10 particles with the Coulomb repulsion 1/r in a periodic 3D cell

10 identical classical particles lie in a periodic cell of volume 10, which is a right prism over a 60° rhombus, with c/a = √(8/3). They and their images interact by v(r) = 1/r, in a uniform neutralizing background. Enclose e₀, the least value of the energy per particle e.

Bounds are rounded outwards (lower ones down, upper ones up). Gaps come from the printed bounds.

The edges are 1.919, 1.919, 3.134, and the wave exp(2πik·x) with indices (n₁ n₂ n₃) has k² = q/88.417, where q = 32n₁² + 32n₂² + 9n₃² − 32n₁n₂. Take Ewald's split v = s + w with s = erfc(√π r)/r, and let a hat denote the Fourier transform. Then e = b + ½ Σ s(r) + ½ Σ m ŵ(k). The first sum is over a particle's partners and images, averaged over particles, and the second over k ≠ 0, with m = |Σ exp(2πik·x)|²/100. The constant is b = [−ŝ(0) − w(0)]/2 = −1.5. Both sums are nonnegative, and a particle's own images give 2.35×10⁻⁶, so e₀ ≥ −1.5000.

A Bravais lattice fits if its reciprocal basis has integer indices with determinant ±10. The best found are:
basis | q | first three r (partners) | ½ Σ s | ½ Σ m ŵ | e, at most
(1 −1 0) (2 1 −1) (1 0 3) | 96, 105, 113 | 0.997 (2), 1.045 (2), 1.194 (4) | 0.0300 | 0.0324 | −1.4376
(1 0 2) (1 0 −3) (0 2 0) | 68, 113, 128 | 0.96 (2), 0.991 (2), 1.08 (2) | 0.03945 | 0.04928 | −1.4112
(1 0 2) (1 2 0) (1 −1 −2) | 68, 96, 132 | 0.914 (2), 1.063 (4), 1.152 (2) | 0.0428 | 0.0523 | −1.4049
(1 0 2) (1 2 −1) (1 0 −3) | 68, 105, 113 | 0.934 (2), 0.96 (2), 1.194 (4) | 0.04338 | 0.05175 | −1.4048
None of 304 numerical descents beats the first.

Following Delsarte and Yudin, move a function g(x) = Σ g_k cos(2πk·x)/10 from the first sum to the second. Both stay nonnegative if g lies below s summed over images and g_k ≥ −ŵ(k), and the bound rises by [g₀ − g(0)]/2. Linear programs find g, and Taylor bounds on boxes prove the inequality. Gaps are relative to the 0.0624 between b and the upper bound. Unused waves have g_k = 0, so their ½ Σ m ŵ is dropped, which is listed for the best trial on the same scale. The relaxed (dual) optimum can give an unused wave an impossible m ≤ −0.002, and the first with k² < 5.5 is named.
q up to | waves | lower bound | gap | dropped | violated | seconds
32 | 8 | −1.4917 | 87% | 52% | m(0 0 2) = −0.38 | 0.3
41 | 22 | −1.4765 | 62% | 52% | m(1 1 2) = −0.071 | 0.2
105 | 54 | −1.4661 | 46% | 16% | m(2 2 2) = −0.32 | 0.3
209 | 146 | −1.4452 | 12% | under 0.1% | m(0 0 5) = −0.36 | 0.3
324 | 312 | −1.4444 | 11% | under 0.1% | m(4 3 1) = −0.012 | 0.5
432 | 462 | −1.4444 | 11% | under 0.1% | m(4 3 2) = −0.030 | 0.4
So −1.4444 ≤ e₀ ≤ −1.4376.

Some waves of the best certificate, with m averaged over those related by symmetry (uncertified; 0 means zero within the solvers' tolerance):
indices | number | q | k | ŵ | ŵ + g_k | m, relaxed | m, trial
(0 0 1) | 2 | 9 | 0.319 | 2.27 | 2.34 | 0 | 0
(1 1 0) | 6 | 32 | 0.602 | 0.282 | 0.289 | 0 | 0
(0 0 2) | 2 | 36 | 0.638 | 0.218 | 0.222 | 0 | 0
(1 1 1) | 12 | 41 | 0.681 | 0.160 | 0.158 | 0 | 0
(1 1 2) | 12 | 68 | 0.877 | 0.0369 | 0.0251 | 0 | 0
(0 0 3) | 2 | 81 | 0.957 | 0.0195 | 0.00874 | 0 | 0
(2 1 0) | 6 | 96 | 1.042 | 0.00968 | 0 | 0.28 | 0.33
(2 1 1) | 12 | 105 | 1.090 | 0.00643 | 0 | 0.15 | 0.33
(1 1 3) | 12 | 113 | 1.131 | 0.00449 | 0 | 0.37 | 0.33
(2 2 0) | 6 | 128 | 1.203 | 0.00233 | 0 | 0.31 | 0
(2 1 2) | 12 | 132 | 1.222 | 0.00196 | 0 | 0.27 | 0
(2 2 1) | 12 | 137 | 1.245 | 0.00158 | 8.8×10⁻⁵ | 0 | 0
(0 0 4) | 2 | 144 | 1.276 | 0.00117 | 0 | 0.083 | 0
(2 2 4) | 12 | 272 | 1.754 | 6.57×10⁻⁶ | 0.00069 | 0 | 0.33
Over all waves, and from unrounded values, the trial's ½ Σ (ŵ + g_k) m is 40% of the gap, with 20% from (2 2 4), and its pairs' s − g is the rest.

The infinite bcc crystal has e = −1.4442. That lies within the enclosure, so no frustration is proved.